One electron on the bare nuclei of C₄H₈O (SMILES COC1CC1)

The 13 nuclei of C₄H₈O are fixed by this idealized Z-matrix, in bohr and degrees:
C1
O2 C1 2.7
C3 O2 2.7 C1 113
C4 C3 2.85 O2 116 C1 −95
C5 C4 2.85 C3 60 O2 −105
H6 C1 2.05 O2 110 C3 −60
H7 C1 2.05 O2 110 C3 60
H8 C1 2.05 O2 108 C3 180
H9 C3 2.05 O2 118 C1 55
H10 C4 2.05 C3 118 C5 −110
H11 C4 2.05 C3 118 C5 110
H12 C5 2.05 C3 118 C4 110
H13 C5 2.05 C3 118 C4 −110
One nonrelativistic electron in ℝ³ has H = −½Δ − Σ Zᵢ/rᵢ in atomic units. We enclose the deepest levels of this ion, C₄H₈O³⁹⁺.

Bounds are rounded outwards (lower ones down, upper ones up). Percentages come from the printed numbers.

Near a nucleus Z, the other 12 attract by Φ + U₁ + U₂ + …, where the multipole Uₗ has the angular mean square (Mₗrˡ)²/(2l+1), so M₁ is the field. Its 1s level should be near e = −Z²/2 − Φ. Distances are shown rounded, but all sums use them unrounded.
C1: Φ = 8/2.7 + 6/4.50 + 6/6.24 + 6/7.05 + 3×1/2.05 + 1/5.15 + 1/7.53 + 1/6.29 + 1/8.67 + 1/7.61 ≈ 8.305, so e ≈ −26.305. The fields, 1.1 from O2, 0.30 from C3, 0.24 from H6, 0.24 from H7 and 8 more, combine to M₁ = 1.45; M₂ = 0.361 and M₃ = 0.250.
O2: Φ = 2×6/2.7 + 6/4.71 + 6/4.68 + 2×1/3.91 + 1/3.86 + 1/4.09 + 1/6.43 + 1/5.04 + 1/6.39 + 1/4.99 ≈ 8.728, so e ≈ −40.728. The fields, 0.82 from C1, 0.82 from C3, 0.27 from C5, 0.27 from C4 and 8 more, combine to M₁ = 1.28; M₂ = 0.466 and M₃ = 0.201.
C3: Φ = 6/4.50 + 8/2.7 + 2×6/2.85 + 2×1/4.996 + 1/6.24 + 1/2.05 + 4×1/4.22 ≈ 10.502, so e ≈ −28.502. The fields, 1.1 from O2, 0.74 from C4, 0.74 from C5, 0.30 from C1 and 8 more, combine to M₁ = 1.09; M₂ = 0.461 and M₃ = 0.281.
C4: Φ = 6/6.24 + 8/4.71 + 2×6/2.85 + 1/7.14 + 1/5.83 + 1/7.91 + 1/4.24 + 2×1/2.05 + 2×1/4.26 ≈ 8.992, so e ≈ −26.992. The fields, 0.74 from C3, 0.74 from C5, 0.36 from O2, 0.24 from H10 and 8 more, combine to M₁ = 1.52; M₂ = 0.342 and M₃ = 0.193.
C5: Φ = 6/7.05 + 8/4.68 + 2×6/2.85 + 1/7.78 + 1/7.43 + 1/8.50 + 1/4.18 + 2×1/4.26 + 2×1/2.05 ≈ 8.837, so e ≈ −26.837. The fields, 0.74 from C3, 0.74 from C4, 0.37 from O2, 0.24 from H12 and 8 more, combine to M₁ = 1.55; M₂ = 0.360 and M₃ = 0.193.

Cutting space into disjoint balls and their exterior, with Neumann conditions, lowers every level. For a nucleus alone in a ball of radius d, the slopes of hydrogen's regular s and p solutions at Zd give floors, in units of Z²: O (d = 0.7) has its first two levels above −0.503×64 and −0.181×64; C (d = 0.9) has its first two levels above −0.504×36 and −0.183×36; H (d = 0.6) has no level under −2.557. In O2's ball the others attract by at most Σ Z/(distance − 0.7) ≈ 2×6/2 + 6/4.01 + 6/3.98 + 2×1/3.21 + 1/3.16 + 1/3.39 + 1/5.73 + 1/4.34 + 1/5.69 + 1/4.29, which rounds up to 11.1. The exterior's potential is harmonic, so it is lowest on some ball's surface. For each ball, here are that attraction, the floors under its first two levels, and the floor under the potential on its surface.
ball | others | first | second | surface
C1 | 11.7 | −29.9 | −18.3 | −18.4
O2 | 11.1 | −43.3 | −22.7 | −22.6
C3 | 15.1 | −33.3 | −21.7 | −21.8
C4 | 12.6 | −30.8 | −19.2 | −19.3
C5 | 12.4 | −30.6 | −19.0 | −19.1
H9 (the worst H) | 12.6 | −15.2 | – | −14.3
So at most 5 levels lie under ρ = −22.7, set by O2's second level, and the ground energy is at least −43.3, against −800 for the united atom.

With that count, Temple's lower bound lies about σ²/(−22.7 − e) under the energy of a trial function with variance σ². A plain 1s has σ² ≈ M₁²/Z² + 9M₂²/2Z⁴ + 45M₃²/Z⁶. The factor 1 + Σ Uₗ(1/(lZ²) + r/((l+1)Z)), over l ≤ L, cancels those multipoles and gains about 9M₁²/4Z⁴ + 15M₂²/2Z⁶ + 525M₃²/8Z⁸.
C1: σ² ≈ 1.45²/36 + 0.361²/288 + 0.250²/1037 ≈ 0.059, and with every remainder bounded it is at most 0.060, costing 0.060/3.61 = 0.017. Polarizing gains 0.0037 + 2.1×10⁻⁵ + 2.4×10⁻⁶, and leaves σ² ≤ 0.00100, 0.00024, 0.00016 for L = 1, 2, 3.
O2: σ² ≈ 1.28²/64 + 0.466²/910 + 0.201²/5825 ≈ 0.026, and with every remainder bounded it is at most 0.026, costing 0.026/18.0 = 0.0014. Polarizing gains 0.00090 + 6.2×10⁻⁶ + 1.6×10⁻⁷, and leaves σ² ≤ 0.00026, 1.5×10⁻⁵, 6.5×10⁻⁶ for L = 1, 2, 3.
C3: σ² ≈ 1.09²/36 + 0.461²/288 + 0.281²/1037 ≈ 0.034, and with every remainder bounded it is at most 0.034, costing 0.034/5.80 = 0.0059. Polarizing gains 0.0021 + 3.4×10⁻⁵ + 3.1×10⁻⁶, and leaves σ² ≤ 0.00088, 0.00015, 4.6×10⁻⁵ for L = 1, 2, 3.
C4: σ² ≈ 1.52²/36 + 0.342²/288 + 0.193²/1037 ≈ 0.065, and with every remainder bounded it is at most 0.065, costing 0.065/4.29 = 0.015. Polarizing gains 0.0040 + 1.9×10⁻⁵ + 1.5×10⁻⁶, and leaves σ² ≤ 0.00090, 0.00020, 0.00016 for L = 1, 2, 3.
C5: σ² ≈ 1.55²/36 + 0.360²/288 + 0.193²/1037 ≈ 0.067, and with every remainder bounded it is at most 0.068, costing 0.068/4.14 = 0.016. Polarizing gains 0.0042 + 2.1×10⁻⁵ + 1.5×10⁻⁶, and leaves σ² ≤ 0.00099, 0.00021, 0.00017 for L = 1, 2, 3.

Lehmann's method treats the 5 functions together: if (H−λ)(H−ρ) is negative on the span of m of them, m levels lie between λ and ρ. Terms between sites are bounded by Cauchy–Schwarz. This and Ritz's upper bounds take 0.7 s of interval arithmetic. The table has each level's enclosure without polarization, its widths before rounding as L grows, and the best enclosure.
level | near | L=0 | widths at L=1, 2, 3 | best | width/Φ
1 | O2 | [−40.7294, −40.7278] | 1×10⁻⁵, 8×10⁻⁷, 3×10⁻⁷ | [−40.7287921, −40.7287917] | 5×10⁻⁶%
2 | C3 | [−28.5081, −28.5021] | 0.0002, 2×10⁻⁵, 8×10⁻⁶ | [−28.504262, −28.504253] | 9×10⁻⁵%
3 | C4 | [−27.007, −26.991] | 0.0002, 4×10⁻⁵, 3×10⁻⁵ | [−26.99560, −26.99556] | 0.0004%
4 | C5 | [−26.854, −26.837] | 0.0002, 5×10⁻⁵, 4×10⁻⁵ | [−26.84175, −26.84170] | 0.0006%
5 | C1 | [−26.322, −26.305] | 0.0003, 6×10⁻⁵, 4×10⁻⁵ | [−26.30899, −26.30894] | 0.0006%

The C levels spread over at least 2.19, from C3 up to C1. To more digits C5's e is in [−26.8374742, −26.8374741], so level 4 lies between 0.00422 and 0.00428 below it. The balls' −43.3 was 6.3% too low.